The transverse-field Ising model on a 14-site fragment of the face-centred cubic lattice, at Γ = 2

With Pauli matrices on 14 sites, H = C − Γ Σ Xᵢ and C = Σ J ZᵢZⱼ over 21 bonds:
J = 2 on 3–5, 10–12
J = 1 on 1–5, 1–7, 2–8, 2–10, 3–11, 3–12, 4–6, 4–12, 5–7, 5–13, 7–13, 8–10, 8–14, 9–11, 10–14
J = −1 on 3–10, 4–5, 5–12, 10–11
Bound the lowest energy E₀.

Bounds are rounded outwards (lower ones down, upper ones up), and the values g(b) are rounded down before they are summed. Errors come from the printed bounds.

C is least, −15, in 8 configurations, such as {1,3,4,8,9,10,13} down, which frustrates 4–5, 5–7, 8–10, 10–11. So −15 − 14×2 = −43 ≤ E₀ ≤ −28, the energy with every X = 1. Give each site half of its bonds' energy, of size at most ½Σ|J|. Xᵢ anticommutes with that, so E₀ ≥ −2×√(2² + 0.5²) − 4×√(2² + 1²) − 4×√(2² + 1.5²) − 2×√(2² + 2.5²) − 2×√(2² + 3.5²) ≥ −37.533. That ignores frustration. Sharing out only 0.9C, and bounding the rest by C's minimum, E₀ ≥ −0.1×15 − 2×√(2² + 0.45²) − 4×√(2² + 0.9²) − 4×√(2² + 1.35²) − 2×√(2² + 2.25²) − 2×√(2² + 3.15²) ≥ −37.508.

No off-diagonal element is positive, so E₀ ≥ min Hψ/ψ over configurations, for any ψ > 0 (Barta). Take ψ = r^(C/2) with r = 0.819. If flipping site i raises C by 2bᵢ, then Hψ/ψ = Σ g(bᵢ) with g(b) = −b/2 − 2×0.819ᵇ, which is at least −3.995 at b = 7, −3.237 at 5, −2.599 at 3, −2.342 at 2, −2.138 at 1, −2 at 0, −1.943 at −1, −1.982 at −2, −2.141 at −3, −2.928 at −5, −4.592 at −7. The worst configuration at 8 of the 19 values of C:
C | configurations | down spins of the worst | Hψ/ψ
−15 | 8 | {1,3,4,8,9,10,13} | 2g(5) + 2g(3) + 4g(2) + 6g(1) ≥ −33.868
−13 | 82 | {1,3,6…10,13} | g(7) + g(5) + 2g(3) + 2g(2) + 5g(1) + 2g(0) + g(−1) ≥ −33.747
−11 | 324 | {1,3,6,7,10,11,13} | 2g(7) + 2g(3) + 4g(1) + 4g(0) + 2g(−1) ≥ −33.626
−3 | 2066 | {1,3,6,9,13} | g(5) + 2g(3) + 2g(2) + 4g(1) + g(−1) + 2g(−2) + g(−3) + g(−5) ≥ −32.647
3 | 2146 | {1,3,6,9,11,13} | g(5) + 2g(2) + 4g(1) + 2g(−1) + 2g(−2) + 2g(−3) + g(−7) ≥ −33.197
9 | 590 | {1,3,5,7,8,9,13} | 2g(3) + g(1) + 2g(0) + 2g(−1) + 2g(−2) + 4g(−3) + g(−7) ≥ −32.342
19 | 4 | {1,3,5,7,11,13} | g(1) + 2g(−1) + 4g(−2) + 5g(−3) + 2g(−7) ≥ −33.841
21 | 2 | {1,3,5,7,9,11,13} | 2g(−1) + 4g(−2) + 6g(−3) + 2g(−7) ≥ −33.844
The other 11 values of C give at least −33.838, so Barta's bound is E₀ ≥ −33.868.

The eigenvector certifies −31.37526 ≤ E₀ ≤ −31.37525. It has mean X ≈ 0.88, and weight ≈ 0.015 on the 8 minima of C. Optimized Barta and Rayleigh bounds, with sizes counted after symmetry, and errors from that upper end relative to the 3.37525 that it gains below −28:
  log ψ ∝ C (1 parameter): −33.862 (74%) and −31.235 (4.2%)
  a weight per bond (9 parameters, 0.2 s): −32.812 (43%) and −31.296 (2.3%)
  + ZᵢZⱼ at distance 2 (21 parameters, 1 s): −31.892 (15%) and −31.3655 (0.29%)
  + all ZᵢZⱼ (37 parameters, 0.9 s): −31.775 (12%) and −31.3690 (0.19%)
  + any function of each bᵢ (47 parameters, 3 s): −31.556 (5.4%) and −31.3732 (0.061%)
Minimizing ⟨H⟩ subject only to ⟨O†O⟩ ≥ 0 needs no enumeration. It gives −31.710 (9.9%; 117 moments) with O spanned by 1 and single Paulis, −31.710 (9.9%; 254 moments) with bond ZZ too and −31.388 (0.38%; 1598 moments, 2 s) with all bond strings.

The two simple lower bounds at other fields, each retuned, with wC shared out among the sites and the rest bounded by C's minimum:
Γ | w | anticommutation ≥ | r | Barta ≥ | E₀ ≤
0.25 | 0.1 | −17.83 | 0.576 | −16.33 | −15.39
1 | 0.45 | −26.26 | 0.732 | −22.75 | −20.26
3 | 1 | −49.18 | 0.865 | −46.38 | −44.24
10 | 1 | −142.48 | 0.9526 | −141.63 | −140.67